Two-dimensional H₂⁺ at a bond length of 3, odd in x: finding a lower bound with a short, complete proof

An electron moves in the xz plane around two fixed nuclei on the z axis: A, of charge 1, at z = −1.5, and B, of charge 1, at z = 1.5. Its distances are a from A and b from B. E is the lowest level that is odd in x. In atomic units, without the constant Coulomb energy between A and B,
  H = −∇²/2 + V, with V = −1/a − 1/b.
A large variational calculation gives E ≈ −0.565205 (computed), and the continuum for this symmetry starts at 0. The task is to prove a lower bound without a basis set.

Use the elliptic coordinates λ = (a + b)/3 and μ = (a − b)/3, and let p = λ² − μ², so that λ ≥ 1, −1 ≤ μ ≤ 1 and V = −4λ/(3p). The lowest state is unique and has no nodes beyond those that its symmetry forces, so it is χ times a function of λ and μ that is even in μ, where χ = x. As ∇²χ = 0, ∇²(χf) = χΔf, where Δf = ∇²f + 2∇χ·∇f/χ. Then
  |∇λ|² = 4(λ² − 1)/(9p), |∇μ|² = 4(1 − μ²)/(9p), ∇λ·∇μ = 0, Δλ = 4λ/(3p), Δμ = −4μ/(3p).

The local energy of φ = χ exp(−S) is
  W = Hφ/φ = V + ΔS/2 − |∇S|²/2.
For any state ψ of this form, integration by parts gives ⟨ψ|H − W|ψ⟩ = ∫|∇ψ − ψ∇φ/φ|²/2 ≥ 0, so E ≥ inf W (Barta's inequality). Here S must be finite inside the region. It may have cusps, but no kink across a line, which would add a delta function to W. To be checked by hand, the proof must be short, so allow at most 20 terms in the numerator of W minus a constant, as one fraction in λ and μ. Limits are for ε → 0⁺. Proved bounds are rounded outwards.

A beam search adds simple terms to S one at a time, within that limit, with constants sized from the variational calculation. At each step it keeps up to three forms of S, judged by their gap to the computed E and the length of the numerator, and in all it tries about 160. The steps below retrace the winning form, and show in hindsight that all but the last fall short of the final bound. Each new term is compared with others that are picked afterwards, from those that do clearly worse, or from the best few of those that are too long for the search.

Start with S = αλ, for which
  W = −2α²(λ² − 1)/(9p) + 2(α − 2)λ/(3p).
A search over simple configurations finds a few that bound inf W from above.
  At λ = 1, μ = 1 − ε (at B), εW tends to C₁ = α/3 − 2/3, which must not be negative.
  At λ = 2, μ = 1 (on the axis, 1.5 from B), W is W₁ = −2α²/9 + 4α/9 − 8/9.
So inf W ≤ W₁ + C₁ = −2α²/9 + 7α/9 − 14/9 = −7/8 − (4α − 7)²/72. Whatever the coefficients, that is at most −0.87.

Some candidates for a term βf, with all the coefficients optimized (computed):
  f | terms in the numerator | best β | inf W
  ln(2 + λ²) | 10 | no gain (meaning under about 1% of what is left to gain)
  μ² | 5 | −0.35 | −0.58
  μ⁶ | 8 | −0.15 | −0.68
  ln(λ² + μ²) | 14 | no gain
The winning form has f = μ², for which Δf = 8(1 − 4μ²)/(9p), so that S = αλ + βμ² and
  W = 4β(1 − μ²)/(9p) − 2α²(λ² − 1)/(9p) + 2(α − 2)λ/(3p) − 4βμ²/(3p) − 8β²μ²(1 − μ²)/(9p).
A search over simple configurations finds a few that bound inf W from above.
  At λ = 1.5, μ = 0.5 (1.5 from B), W is W₁ = −5α²/36 − β²/12 + α/2 − 1.
  At λ = 2, μ = 2/3 (2.0 from B), W is W₂ = −3α²/16 − 5β²/81 + 3α/8 − 7β/72 − 3/4.
So inf W ≤ 2W₁/3 + W₂/3 = −67α²/432 − 37β²/486 + 11α/24 − 7β/216 − 11/12, which is concave. Whatever the coefficients, that is at most −0.5745.

Some candidates for a term γf, with all the coefficients optimized (computed):
  f | terms in the numerator | best γ | inf W
  λ² | 7 | no gain
  ln(λ) | 7 | −0.15 | −0.5702
  ln(1 + λ + μ) + ln(1 + λ − μ) | 21 | −0.16 | −0.5706
  λμ² | 9 | no gain
  ln(0.5 + μ²) | 11 | −0.022 | −0.5762
Another candidate within the limit, λ/(2 + λ), does better at this step. But the winning form has f = ln(λ), for which Δf = 4(1/λ² + 2)/(9p), so that S = αλ + βμ² + γ ln(λ) and
  W = −2γ(λ² − 1)/(9λ²p) + 4β(1 − μ²)/(9p) + 2γ/(3p) + 2(α − 2)λ/(3p) − 4βμ²/(3p) − 8β²μ²(1 − μ²)/(9p) − 2(γ/λ + α)²(λ² − 1)/(9p).
A search over simple configurations finds a few that bound inf W from above.
  At λ = 2, μ = 0.75 (1.9 from B), W is W₁ = −32α²/165 − 32αγ/165 − 7β²/110 − 8γ²/165 + 64α/165 − 16β/99 + 8γ/55 − 128/165.
  At λ = 1.5, μ = 0 (in the midplane), W is W₂ = −10α²/81 − 40αγ/243 − 40γ²/729 + 4α/9 + 16β/81 + 176γ/729 − 8/9.
  At λ = 1, μ = 1/3 (between A and B, 1.0 from B), W is W₃ = −8β²/81 + 3α/4 + 5β/18 + 3γ/4 − 3/2.
So inf W ≤ 33W₁/50 + 23W₂/100 + 11W₃/100 = −3167α²/20250 − 5038αγ/30375 − 2141β²/40500 − 4066γ²/91125 + 7933α/18000 − 497β/16200 + 341213γ/1458000 − 7933/9000, which is concave. Whatever the coefficients, that is at most −0.5664.

Some candidates for a term δf, with all the coefficients optimized (computed):
  f | terms in the numerator | best δ | inf W
  ln(2 + μ) + ln(2 − μ) | 17 | −0.43 | −0.5677
  1/(3 + μ) + 1/(3 − μ) | 27 | 1.8 | −0.5675
  μ²/(0.5 + μ²) | 27 | −0.014 | −0.5684
  λμ² | 12 | no gain
  λ² | 9 | no gain
  μ⁴ | 9 | 0.018 | −0.5672
  ln(2 + λ²) | 15 | −0.084 | −0.5688
  1/λ² | 10 | −0.023 | −0.5688
The winning form has f = μ⁴, for which Δf = 16(μ² − 2μ⁴)/(3p), so that S = αλ + βμ² + γ ln(λ) + δμ⁴ and
  W = −2γ(λ² − 1)/(9λ²p) + 4β(1 − μ²)/(9p) + 2γ/(3p) + 2(α − 2)λ/(3p) + 8δμ²(1 − μ²)/(3p) − 4βμ²/(3p) − 8δμ⁴/(3p) − 2(γ/λ + α)²(λ² − 1)/(9p) − 2(1 − μ²)(2βμ + 4δμ³)²/(9p).
A search over simple configurations finds a few that bound inf W from above.
  At λ = 1.5, μ = 1/3 (1.8 from B), W is W₁ = −10α²/77 − 40αγ/231 − 256β²/6237 − 1024βδ/56133 − 40γ²/693 − 1024δ²/505197 + 36α/77 + 80β/693 + 16γ/63 + 32δ/297 − 72/77.
  At λ = 1.2, μ = 0.75 (0.68 from B), W is W₂ = −352α²/3159 − 1760αγ/9477 − 175β²/702 − 175βδ/312 − 2200γ²/28431 − 525δ²/1664 + 320α/351 − 2000β/3159 + 19400γ/28431 − 25δ/117 − 640/351.
  At λ = 2, μ = 0.25 (2.6 from B), W is W₃ = −32α²/189 − 32αγ/189 − 5β²/378 − 5βδ/1512 − 8γ²/189 − 5δ²/24192 + 64α/189 + 16β/189 + 8γ/63 + δ/27 − 128/189.
  At λ = 1, μ = 2/3 (between A and B, 0.50 from B), W is W₄ = −32β²/81 − 512βδ/729 − 2048δ²/6561 + 6α/5 − 28β/45 + 6γ/5 + 32δ/135 − 12/5.
  At λ = 2, μ = 1 (on the axis, 1.5 from B), W is W₅ = −2α²/9 − 2αγ/9 − γ²/18 + 4α/9 − 4β/9 + γ/6 − 8δ/9 − 8/9.
So inf W ≤ 3W₁/20 + 7W₂/100 + 33W₃/50 + W₄/20 + 7W₅/100 = −37601α²/243243 − 6066803αγ/36486450 − 168941β²/3243240 − 1851721βδ/23351328 − 20096749γ²/437837400 − 641131181δ²/16812956160 + 606149α/1351350 − 40562β/1216215 + 9606001γ/39803400 − 1909δ/77220 − 606149/675675, which is concave. Whatever the coefficients, that is at most −0.5663.

Some candidates for a term ηf, with all the coefficients optimized (computed):
  f | terms in the numerator | best η | inf W
  μ⁶ | 11 | −0.0022 | −0.56695
  1/λ² | 12 | −0.023 | −0.56575
  μ²/λ | 16 | no gain
  λ² | 11 | no gain
  ln(2 + λ + μ) + ln(2 + λ − μ) | 37 | −0.046 | −0.56718
  ln(1.3 − μ²) | 19 | 0.0037 | −0.56703
The winning form has f = 1/λ², for which Δf = −8/(3λ⁴p), so that S = αλ + βμ² + γ ln(λ) + δμ⁴ + η/λ².
The optimum has α ≈ 1.56, β ≈ −0.345, γ ≈ −0.223, δ ≈ 0.0182 and η ≈ −0.0230. To leave room to round the coefficients, aim for E ≥ −0.5658. No short proof of that is found, nor of E ≥ −0.566, so settle for E ≥ −0.5662.

Round the coefficients to fractions one at a time, optimizing the rest again. Repeat with larger denominators, and keep the shortest proof found. With S = 1.565λ − 0.345μ² − 0.225 ln(λ) + 0.0175μ⁴ − 0.025/λ²,
  p(V + 0.5662) = 2831λ²/5000 − 4λ/3 − 2831μ²/5000
  pΔS/2 = 1/(30λ⁴) − 1/(20λ²) − 1/10 + 313λ/300 − 23/150 + 33μ²/50 − 7μ⁴/75
  p|∇S|²/2 = 2(1/(20λ³) − 9/(40λ) + 313/200)²(λ² − 1)/9 + 2(1 − μ²)(0.07μ³ − 0.69μ)²/9
The variables separate, as p(W + 0.5662) = F + G with
  F = 1/(30λ⁴) − 1/(20λ²) − 1/10 − 29λ/100 + 2831λ²/5000 − 2(1/(20λ³) − 9/(40λ) + 313/200)²(λ² − 1)/9
  G = −23/150 − 3μ²/250 + 509μ⁴/15000 − 203μ⁶/9000 + 49μ⁸/45000
Numerically, F is lowest near λ = 1.29, at 0.15509, and G near μ = 0.48, at −0.15457. As p > 0, it is enough to prove F ≥ 0.1548 and G ≥ −0.1548.
Clearing the denominators of F,
  N = 180000λ⁶(F − 0.1548) = 100 + 5000λ² + 6260λ³ − 6075λ⁴ − 34430λ⁵ + 50080λ⁶ − 24030λ⁷ + 3947λ⁸
Put λ = 1 + v, with v ≥ 0. Then
  N = 852 − 3824v + 116v² + 19242v³ + 8215v⁴ − 17548v⁵ − 7614v⁶ + 7546v⁷ + 3947v⁸
Rounding each coefficient down gives N ≥ 10Q, where
  Q = 85 − 390v + 11v² + 1900v³ + 820v⁴ − 1800v⁵ − 770v⁶ + 750v⁷ + 390v⁸
    Its terms come closest to cancelling near v = 0.28, so try simple squares, including some that are small there, and choose among them by linear programming:
    = (1 − 3v)²(83 + 40v) + 6v⁴(1 − v)²(247 + 101v) + 130v⁴(4 − 3v²)²/3 + 62v(1 − 4v + 3v²)² + 2 + 6v + 176v³ + 398v⁴/3 + 144v⁷
Clearing the denominators of G,
  M = 45000(0.1548 + G) = 66 − 540μ² + 1527μ⁴ − 1015μ⁶ + 49μ⁸
Using the symmetry, take 0 ≤ μ ≤ 1. Then rounding each coefficient down gives M ≥ R, where
  R = 66 − 540μ² + 1520μ⁴ − 1020μ⁶ + 49μ⁸ = (1 − 4μ²)²(1 − μ²)(63 + 2μ⁴) + 3 + 27μ² + 6μ⁴ + 6μ⁶ + μ⁸ + 32μ¹⁰
In the final forms, every term is a product of squares and of factors that are nonnegative in the allowed ranges, so W ≥ −0.5662 everywhere, and E ≥ −0.5662.